Euler–Rayleigh sums for a confined well on the line

(a) A particle on the line is kept in |x| < 1, with ∂ψ/∂n = −ψ at |x| = 1. It has H = p² − λv, with ħ = 1 and v = 4 − |x|. Enclose the coupling λ₁ above which it has a negative level. Also bound the next such coupling λ₂ with the same symmetry.
(b) As in (a), with v = 4 − x².
(c) As in (a), with v = 4 − |x|³.

Bounds are rounded outwards (lower ones down, upper ones up). Gaps and percentages come from the rounded numbers as printed.

(a) The lowest state f is even, so work on 0 < x < 1. The wall sets f′(1) = −f(1). The regular solution of −f″ = λvf is Σ(−λ)ᵏfₖ, with f₀ = 1, and each xⁿ in vfₖ puts xⁿ⁺²/((n + 1)(n + 2)) into fₖ₊₁. With cₖ = fₖ(1) + fₖ′(1), Σ(−λ)ᵏcₖ is entire of order ½ and equals Π(1 − λ/λⱼ). Newton's identities give sₖ = Σλⱼ⁻ᵏ, and sₖ^(−1/k) < λ₁ < sₖ₋₁/sₖ.

Order 1:
  f₁ = 2x² − x³/6
  c₁ = 6 − 2/3 = 16/3
  s₁ = c₁ = 16/3
so λ₁ ≥ 0.1875.

Order 2:
  f₂ = 2x⁴/3 − 2x⁵/15 + x⁶/180
  c₂ = 10/3 − 4/5 + 7/180 = 463/180
  s₂ = c₁s₁ − 2c₂ = 256/9 − 463/90 = 233/10
so λ₁ ≥ 0.20716 and λ₁ ≤ 0.2289.

Order 3:
  f₃ = 4x⁶/45 − x⁷/35 + x⁸/360 − x⁹/12960
  c₃ = 28/45 − 8/35 + 1/40 − 1/1296 = 3791/9072
  s₃ = c₁s₂ − c₂s₁ + 3c₃ = 1864/15 − 1852/135 + 3791/3024 = 62609/560
so λ₁ ≥ 0.207579 and λ₁ ≤ 0.208405.

Order 4:
  f₄ = 2x⁸/315 − 8x⁹/2835 + x¹⁰/2268 − x¹¹/35640 + x¹²/1710720
  c₄ = 2/35 − 16/567 + 11/2268 − 1/2970 + 13/1710720 = 400507/11975040
  s₄ = c₁s₃ − c₂s₂ + c₃s₁ − 4c₄ = 62609/105 − 107879/1800 + 3791/1701 − 400507/2993760 = 2686591847/4989600
so λ₁ ≥ 0.20759457 and λ₁ ≤ 0.20764085.

So 0.20759457 ≤ λ₁ ≤ 0.20764085, a gap of 0.022% of λ₁ itself. Numerically (uncertified) λ₁ ≈ 0.207595305. On the same scale the lower bounds 0.18750000, 0.20716000, 0.20757900 and 0.20759457 miss it by 9.7%, 0.21%, 0.0079% and under 0.001%, and the upper bounds 0.22890000, 0.20840500 and 0.20764085 by 10%, 0.39% and 0.022%.

Removing the first term from s₂, which works best, gives λ₂ ≥ (233/10 − 1/0.20764085²)^(−1/2) ≥ 3, against about 3.40 (uncertified).

(b) Order 1:
  f₁ = 2x² − x⁴/12
  c₁ = 6 − 5/12 = 67/12
  s₁ = c₁ = 67/12
so λ₁ ≥ 0.1791.

Order 2:
  f₂ = 2x⁴/3 − 7x⁶/90 + x⁸/672
  c₂ = 10/3 − 49/90 + 3/224 = 28247/10080
  s₂ = c₁s₁ − 2c₂ = 4489/144 − 28247/5040 = 10739/420
so λ₁ ≥ 0.19776 and λ₁ ≤ 0.21837.

Order 3:
  f₃ = 4x⁶/45 − 11x⁸/630 + 211x¹⁰/226800 − x¹²/88704
  c₃ = 28/45 − 11/70 + 2321/226800 − 13/88704 = 9483563/19958400
  s₃ = c₁s₂ − c₂s₁ + 3c₃ = 719513/5040 − 1892549/120960 + 9483563/6652800 = 4453909/34650
so λ₁ ≥ 0.198146 and λ₁ ≤ 0.19892.

So 0.198146 ≤ λ₁ ≤ 0.198920, a gap of 0.39% of λ₁ itself. Numerically (uncertified) λ₁ ≈ 0.1981618. On the same scale the lower bounds 0.179100, 0.197760 and 0.198146 miss it by 9.6%, 0.20% and 0.0080%, and the upper bounds 0.218370 and 0.198920 by 10% and 0.38%.

Removing the first term from s₂, which works best, gives λ₂ ≥ (10739/420 − 1/0.19892²)^(−1/2) ≥ 1.8, against about 3.28 (uncertified).

(c) Order 1:
  f₁ = 2x² − x⁵/20
  c₁ = 6 − 3/10 = 57/10
  s₁ = c₁ = 57/10
so λ₁ ≥ 0.1754.

Order 2:
  f₂ = 2x⁴/3 − 11x⁷/210 + x¹⁰/1800
  c₂ = 10/3 − 44/105 + 11/1800 = 36797/12600
  s₂ = c₁s₁ − 2c₂ = 3249/100 − 36797/6300 = 16789/630
so λ₁ ≥ 0.19371 and λ₁ ≤ 0.2139.

Order 3:
  f₃ = 4x⁶/45 − 23x⁹/1890 + 43x¹²/103950 − x¹⁵/378000
  c₃ = 28/45 − 23/189 + 559/103950 − 1/23625 = 87641/173250
  s₃ = c₁s₂ − c₂s₁ + 3c₃ = 318991/2100 − 699143/42000 + 87641/57750 = 2527543/18480
so λ₁ ≥ 0.194089 and λ₁ ≤ 0.194845.

So 0.194089 ≤ λ₁ ≤ 0.194845, a gap of 0.39% of λ₁ itself. Numerically (uncertified) λ₁ ≈ 0.1941037. On the same scale the lower bounds 0.175400, 0.193710 and 0.194089 miss it by 9.6%, 0.20% and 0.0076%, and the upper bounds 0.213900 and 0.194845 by 10% and 0.38%.

Removing the first term from s₂, which works best, gives λ₂ ≥ (16789/630 − 1/0.194845²)^(−1/2) ≥ 1.7, against about 3.22 (uncertified).